Certifying the spin gap of an 11-site piece of the triangular lattice in the Hubbard model

The sites, with one orbital each, lie on a triangular grid:

             1
   2       3   4
 5   6   7
       8   9  10
            11

The 15 nearest-neighbour bonds are 3–4, 5–6–…–11, 1–3, 1–4, 2–5, 2–6, 3–7, 6–8, 7–9 and 9–11. The Hamiltonian is H = −t Σ hᵢⱼ + U Σ nᵢ↑nᵢ↓, where hᵢⱼ = Σσ (c†ᵢσ cⱼσ + h.c.) hops along a bond. Here t = 1 and U = 2, so energies are in units of t.

For 10 electrons in this finite lattice model, E(S) is the lowest energy with total spin S. Which spin lies lowest, and by how much?

Bounds are rounded outwards (lower ones down, upper ones up). Gaps and percentages come from the rounded numbers.

The one-electron levels are −3.104, −2.050, −2, −1, 0.478, 1 (four times), 1.538 and 2.138, so 10 free electrons close a shell below a gap of 0.522. The table has the first four of the six possible spins.

S | multiplets | free electrons | E(S) ≤ (Lanczos vector)
0 | 60,984 | −15.35 | −11.353
1 | 98,010 | −14.83 | −11.140
2 | 45,375 | −12.83 | −9.763
3 | 8,470 | −9.83 | −7.709

The trial states suggest Δ = E(1) − E(0) ≈ 0.213, but a positive lower bound on Δ needs a lower bound on E(1) above −11.353. We minimize ⟨H⟩ over moments for which ⟨A†B⟩ is a positive semidefinite matrix, and verify the dual solution in interval arithmetic. The sector enters as ⟨A†Z⟩ = 0 for Z = Σnᵢ − 10 and the total Sᶻ − S and S⁺, which annihilate a multiplet's top state. Moments are averaged over the 16 permutations of the sites that preserve H. Rung 0 draws A and B from 1, cᵢσ, nᵢ, nᵢ↑nᵢ↓, cᵢ↑cᵢ↓ and the spins Sᵢ, and each later rung adds a family, all together with adjoints, spin-rotated images and i ↔ j.

rung | added | moments | seconds | E(0) ≥ | E(1) ≥ | Δ ≥ | Δ ≤
0 | – | 148 and 266 | 0.2 | −14.983 | −14.830 | −3.477 | 3.843
1 | nᵢ↓cᵢ↑ on the 11 sites | 204 and 378 | 0.2 | −12.306 | −11.736 | −0.383 | 1.166
2 | Sᶻᵢcⱼ↑ + S⁻ᵢcⱼ↓ on the 15 bonds | 457 and 918 | 1.4 | −11.517 | −11.319 | 0.034 | 0.377
3 | Sᶻᵢcₖ↑ + S⁻ᵢcₖ↓ on the 14 pairs i, k two bonds apart | 803 and 1715 | 5.2 | −11.458 | −11.286 | 0.067 | 0.318
4 | c†ⱼ↓cᵢ↑cᵢ↓ on the 15 bonds | 1292 and 2752 | 13 | −11.434 | −11.237 | 0.116 | 0.294
5 | c†c and cc on all 55 pairs (the D, Q and G conditions) | 1858 and 4280 | 46 | −11.381 | −11.180 | 0.173 | 0.241

Rung 2 is the first to prove Δ > 0, and the last bracket is 32% as wide as the expected gap. For the other spins, rung 1 without the condition on S⁺ gives E(S) ≥ −10.253 for all S ≥ 2. So the ground state is a singlet, and these bounds put every other spin at least 0.173 higher. The differences of each rung's two lower bounds, 0.570, 0.198, 0.172, 0.197 and 0.201 from rung 1 on, are only estimates. At rung 3, a rotation-invariant mixture with only ⟨S²⟩ ≥ 2 has 803 moments and gives E(1) ≥ −11.459, a loss of 0.173. Keeping Sᶻ = 1 but dropping the condition on S⁺ gives −11.287, a loss of 0.001.

Some uncertified moments at rung 5, beside the symmetry-averaged trial states', are:

moment | S = 0, optimum | S = 0, trial | S = 1, optimum | S = 1, trial
⟨Sᶻ₁⟩ | 0.000 | 0.000 | 0.069 | 0.045
⟨Sᶻ₂⟩ | 0.000 | 0.000 | 0.048 | 0.030
⟨Sᶻ₃⟩ | 0.000 | 0.000 | 0.168 | 0.184
⟨Sᶻ₆⟩ | 0.000 | 0.000 | 0.142 | 0.202
⟨Sᶻ₇⟩ | 0.000 | 0.000 | 0.079 | 0.072
⟨Sᶻ₈⟩ | 0.000 | 0.000 | 0.140 | 0.131
⟨h₁₃⟩ | 0.516 | 0.496 | 0.826 | 0.814
⟨h₁₄⟩ | 1.606 | 1.633 | 1.433 | 1.540
⟨h₂₅⟩ | 1.467 | 1.488 | 1.465 | 1.609
⟨h₂₆⟩ | 0.972 | 0.974 | 0.765 | 0.677
⟨h₃₇⟩ | 1.432 | 1.460 | 1.024 | 1.020
⟨h₆₇⟩ | 0.599 | 0.589 | 0.686 | 0.686
⟨h₆₈⟩ | 1.012 | 1.026 | 0.854 | 0.854
⟨h₇₈⟩ | 0.463 | 0.444 | 0.924 | 0.963
electrons per orbital at 0.478 | 1.785 | 1.840 | 0.990 | 0.985
electrons per orbital at 1.000 | 0.070 | 0.055 | 0.298 | 0.296
electrons per orbital at 1.538 | 0.097 | 0.092 | 0.036 | 0.030
electrons per orbital at 2.138 | 0.040 | 0.040 | 0.025 | 0.023

For other values of U the first rungs give these lower bounds on Δ.

U | E(0) ≤ | E(1) ≤ | difference | rung 1 | rung 2 | rung 3
−8 | −44.591 | −39.804 | 4.787 | 2.753 | 3.304 | 3.420
−2 | −20.884 | −19.826 | 1.058 | 0.513 | 0.686 | 0.724
1 | −13.167 | −12.815 | 0.352 | 0.172 | 0.283 | 0.294
4 | −8.769 | −8.728 | 0.041 | −1.258 | −0.330 | −0.268
8 | −6.387 | −6.345 | 0.042 | −1.637 | −0.475 | −0.399
16 | −4.763 | −4.739 | 0.024 | −1.499 | −0.469 | −0.387